A ladder of bounds on the lowest ¹Σ⁺, ³Σ⁺ and ³Π levels of LiHe₂H⁶⁺ (line with spacings R, 3R/2 and R, R = 1.25 bohr)

Two electrons move in the continuum around fixed nuclei: He(1), Li, H and He(2) lie on a line in that order, with spacings R, 3R/2 and R, where R = 1.25. In atomic units Ĥ = h₁ + h₂ + 1/r₁₂, with h = −∇²/2 − 2/r_He(1) − 3/r_Li − 1/r_H − 2/r_He(2). Energies omit the nuclear repulsion, 2/1.25 + 6/1.25 + 3/1.875 + 2/3.125 + 6/3.125 + 4/4.375 ≈ 11.474. The point group is C∞v, of whose rotations about the z axis only multiples of 45° are used to sort the states. In each of the sectors ¹Σ⁺ (totally symmetric), ³Σ⁺ and ³Π (transforming like x), the levels are E₀ ≤ E₁ ≤ …, with each multiplet counted once. Enclose E₀.

Bounds are rounded outwards (lower ones and ρ down, upper ones up). Percentage gaps come from the printed numbers.

The simplest bound unites the centres. With the hydrogen-like g_A = −∇²/2 − 8/r_A, h = (1/4)g_He(1) + (3/8)g_Li + (1/8)g_H + (1/4)g_He(2), so dropping the repulsion and filling each g's shells gives at least −64 for singlets (1s²) and −40 for triplets (1s 2s). The states of h below −1.85 are counted by the eigenvalues above 1 of its Birman–Schwinger kernel. Expanding that in 1540 Sturmians, with a bound on the rest, shows that eigenvalue number 19 is at most 0.986, so there are only 18: 8×σ + 4×π + δ. Gaussian orbitals |i⟩ approximate those, and 4×σ + π more allow for correlation. Bounds on their residuals prove h ≥ Σ eᵢ|i⟩⟨i| − 1.85(1 − P), where P projects on all 24. These are the main ones used below, with their radius about the centre of charge, their mean inverse distance from each kind of centre (which shows where they sit) and their e:

orbital | √⟨r²⟩ | ⟨1/r_He(1)⟩ | ⟨1/r_Li⟩ | ⟨1/r_H⟩ | ⟨1/r_He(2)⟩ | e
1σ | 0.974 | 0.88 | 2.94 | 0.52 | 0.31 | −7.329
2σ | 1.91 | 2.06 | 1.02 | 0.38 | 0.26 | −4.893
3σ | 2.16 | 0.30 | 0.42 | 1.10 | 1.65 | −4.417
4σ | 1.76 | 0.42 | 0.74 | 0.96 | 0.96 | −3.584
1π | 1.6 | 0.68 | 0.92 | 0.47 | 0.30 | −3.429
5σ | 2.1 | 0.58 | 0.70 | 0.62 | 0.43 | −2.754
2π | 2.2 | 0.44 | 0.50 | 0.63 | 0.50 | −2.627
3π | 2.6 | 0.50 | 0.52 | 0.45 | 0.44 | −2.174
4π | 2.9 | 0.39 | 0.47 | 0.37 | 0.34 | −1.920

¹Σ⁺ has 12·13/2 (σ⊗σ) + 5·6/2 (π⊗π) + 1·2/2 (δ⊗δ) = 94 configurations. ³Σ⁺ has 12·11/2 (σ⊗σ) + 5·4/2 (π⊗π) = 76 configurations. ³Π has 12·5 (σ⊗π) + 5·1 (π⊗δ) = 65 configurations. Without repulsion a configuration has its bare energy, the sum of its e. A state with an electron outside P is only known to lie above −7.329 − 1.85 = −9.179, a ceiling on every bound from these orbitals. Bazley's projection restores part of the repulsion: by Cauchy–Schwarz, 1/r₁₂ is at least the operator that is (Q r₁₂ Q)⁻¹ on a set Q of configurations and 0 elsewhere, so that replacement lowers every level.

Alone in Q, a configuration is lifted by 1/⟨r₁₂⟩, which is less than its true ⟨1/r₁₂⟩, while the others stay at their bare energies. The lowest few are:

sector | configuration | bare | ⟨r₁₂⟩ | bare + 1/⟨r₁₂⟩ | ⟨1/r₁₂⟩
¹Σ⁺ | (1σ)² | −7.329 − 7.329 = −14.658 | 0.7490 | −13.32 | 1.83
¹Σ⁺ | 1σ 2σ | −7.329 − 4.893 = −12.222 | 1.242 | −11.42 | 1.07
¹Σ⁺ | 1σ 3σ | −7.329 − 4.417 = −11.746 | 2.813 | −11.39 | 0.408
¹Σ⁺ | 1σ 4σ | −7.329 − 3.584 = −10.913 | 2.085 | −10.43 | 0.702
³Σ⁺ | 1σ 2σ | −7.329 − 4.893 = −12.222 | 1.419 | −11.52 | 0.801
³Σ⁺ | 1σ 3σ | −7.329 − 4.417 = −11.746 | 2.818 | −11.39 | 0.391
³Σ⁺ | 1σ 4σ | −7.329 − 3.584 = −10.913 | 2.122 | −10.44 | 0.590
³Σ⁺ | 1σ 5σ | −7.329 − 2.754 = −10.083 | 1.972 | −9.58 | 0.599
³Π | 1σ 1π | −7.329 − 3.429 = −10.758 | 1.475 | −10.08 | 0.803
³Π | 1σ 2π | −7.329 − 2.627 = −9.956 | 2.388 | −9.54 | 0.488
³Π | 1σ 3π | −7.329 − 2.174 = −9.503 | 2.564 | −9.11 | 0.492
³Π | 1σ 4π | −7.329 − 1.920 = −9.249 | 2.838 | −8.90 | 0.436

With Q made of all configurations of the lowest orbitals (13 s in all), each sector's first two levels are bounded as follows:

orbitals | size of Q in ¹Σ⁺ | E₀ ≥ | E₁ ≥ | size of Q in ³Σ⁺ | E₀ ≥ | E₁ ≥ | size of Q in ³Π | E₀ ≥ | E₁ ≥
1 | 1 | −13.323 | −12.222 | 0 | −12.222 | −11.746 | 0 | −10.758 | −9.956
2 | 3 | −13.296 | −11.746 | 1 | −11.746 | −11.518 | 0 | −10.758 | −9.956
3 | 6 | −13.292 | −11.420 | 3 | −11.520 | −11.383 | 0 | −10.758 | −9.956
4 | 10 | −13.269 | −11.414 | 6 | −11.513 | −11.372 | 0 | −10.758 | −9.956
7 | 16 | −13.249 | −11.412 | 10 | −11.512 | −11.371 | 5 | −10.072 | −9.956
12 | 27 | −13.243 | −11.403 | 18 | −11.495 | −11.368 | 18 | −10.062 | −9.527
18 | 47 | −13.227 | −11.401 | 34 | −11.492 | −11.367 | 36 | −10.046 | −9.524
20 | 66 | −13.217 | −11.398 | 51 | −11.490 | −11.366 | 44 | −10.046 | −9.524
24 | 94 | −13.129 | −11.395 | 76 | −11.478 | −11.363 | 65 | −10.022 | −9.518

For a normalized ψ of K symmetrized correlated Gaussians, λ = ⟨Ĥ⟩ is an upper bound and r = (Ĥ − λ)ψ is the residual. If λ < ρ ≤ E₁, then (Ĥ − E₀)(Ĥ − ρ) ≥ 0, which gives Temple's E₀ ≥ λ − ‖r‖²/(ρ − λ). Even with half its kinetic energy, h is certified to stay above −14.1. So with T the electrons' kinetic energy and any s > 0, Ĥ + c ≥ (T + s)/2 for c = 28.2 + s/2. Dividing the product by Ĥ + c discounts the residual's short wavelengths, and gives the weighted bound E₀ ≥ λ − μ(ρ + c)/(ρ − λ) for a certified μ ≥ 2⟨r|(T + s)⁻¹|r⟩. Both norms are rounded up far enough to cover the rounding of λ.

¹Σ⁺ has ρ = −11.395, s = 5 and c = 30.7:

K | λ | ‖r‖² | μ | Temple's bound | weighted bound | seconds
4 | −12.850 | 25.7 | 0.203 | −30.6 | −15.544 | 0.1
8 | −12.937 | 17.8 | 0.0731 | −24.5 | −13.853 | 0.2
16 | −12.962 | 9.24 | 0.0169 | −18.86 | −13.171 | 0.6
32 | −12.9695 | 4.92 | 0.00275 | −16.10 | −13.0033 | 1.2
64 | −12.97062 | 1.76 | 0.000370 | −14.09 | −12.97516 | 3.1
128 | −12.970764 | 0.738 | 3.26×10⁻⁵ | −13.440 | −12.971164 | 9.5
256 | −12.9707746 | 0.350 | 3.45×10⁻⁶ | −13.193 | −12.9708169 | 35

In the last row ρ − λ = 1.5757746, so the weighted bound subtracts 3.45×10⁻⁶·19.305/1.5757746 ≤ 0.0000423.

In ³Σ⁺, Lehmann's matrix form of both bounds treats two Ritz functions together, which only needs ρ ≤ E₂. Bazley's bound on that level is −10.357. With ρ = −10.357, s = 10 and c = 33.2, the bounds on E₀ are:

K | λ₀ | λ₁ | unweighted bound | weighted bound | seconds
16 | −11.372 | −11.286 | −29.3 | −13.348 | 0.5
32 | −11.422 | −11.322 | −21.6 | −11.885 | 1.1
64 | −11.432 | −11.332 | −16.29 | −11.513 | 2.6
128 | −11.4336 | −11.334 | −13.20 | −11.4420 | 8.7
256 | −11.43383 | −11.3342 | −12.219 | −11.43481 | 36

³Π has ρ = −9.518, s = 10 and c = 33.2 (its Gaussians also reach ³Φ, which Bazley's bound puts above −9.179):

K | λ | ‖r‖² | μ | Temple's bound | weighted bound | seconds
4 | −9.881 | 15.7 | 0.104 | −53.2 | −16.666 | 0.1
8 | −9.945 | 10.8 | 0.0449 | −35.3 | −12.436 | 0.3
16 | −9.978 | 6.34 | 0.0142 | −23.8 | −10.710 | 0.8
32 | −9.985 | 3.38 | 0.00327 | −17.23 | −10.151 | 1.8
64 | −9.9873 | 1.66 | 0.000713 | −13.53 | −10.0233 | 5.0
128 | −9.98759 | 0.782 | 0.000134 | −11.66 | −9.99435 | 16
256 | −9.98764 | 0.555 | 3.14×10⁻⁵ | −11.17 | −9.98923 | 59

In the last row ρ − λ = 0.46964, so the weighted bound subtracts 3.14×10⁻⁵·23.682/0.46964 ≤ 0.00159.

Here are the lower bounds together. In brackets is each one's gap to the best upper bound, relative to the ionization energy (the ion's ground energy, from a separate trial function, less this level's upper bound: −7.315 + 12.970 = 5.655 for ¹Σ⁺, −7.315 + 11.433 = 4.118 for ³Σ⁺, −7.315 + 9.987 = 2.672 for ³Π).

method | ¹Σ⁺ | ³Σ⁺ | ³Π
united centres | −64 (902%) | −40 (694%) | −40 (1123%)
bare | −14.658 (30%) | −12.222 (19%) | −10.758 (29%)
Bazley, one configuration | −13.323 (6.2%) | −11.746 (7.6%) | −10.080 (3.5%)
Bazley, 24 orbitals | −13.129 (2.8%) | −11.478 (1.1%) | −10.022 (1.3%)
Temple | −13.193 (3.9%) | −12.219 (19%) | −11.17 (44%)
weighted | −12.9708169 (0.00075%) | −11.43481 (0.024%) | −9.98923 (0.060%)
E₀ ∈ | [−12.9708169, −12.9707746] | [−11.43481, −11.43383] | [−9.98923, −9.98764]

³Σ⁺ − ¹Σ⁺ is in [1.5359646, 1.5369869], and the first row whose bound on ³Σ⁺ proves that order is "bare". ³Π − ¹Σ⁺ is in [2.9815446, 2.9831769], and the first row whose bound on ³Π proves that order is "bare". Adding at least 11.474 for the centres puts ¹Σ⁺ above −1.497, at least 5.725 above separated ground-state Li⁺ + He²⁺ + He²⁺ + H⁺ (at most −(3 − 5/16)² ≤ −7.222, by a screened 1s² trial function). Adding at least 11.474 for the centres puts ³Σ⁺ above 0.039, at least 6.539 above separated ground-state Li²⁺ + He⁺ + He²⁺ + H⁺ (−9/2 − 2 = −6.5). The lowest triplet is ³Σ⁺, as the same methods give ³Π ≥ −9.98923 and at least −9.179 in every other sector. The last trial functions have these means, which are not bounds (Σ runs over the electrons, and equivalent centres are averaged):

state | kinetic energy | r₁₂ | 1/r₁₂ | Σ1/r_He(1) | Σ1/r_Li | Σ1/r_H | Σ1/r_He(2)
¹Σ⁺ | 7.123 | 0.906 | 1.491 | 1.902 | 5.174 | 1.018 | 0.620
³Σ⁺ | 6.939 | 1.77 | 0.682 | 2.532 | 3.737 | 1.067 | 0.856
³Π | 5.610 | 1.69 | 0.704 | 1.508 | 3.679 | 0.990 | 0.630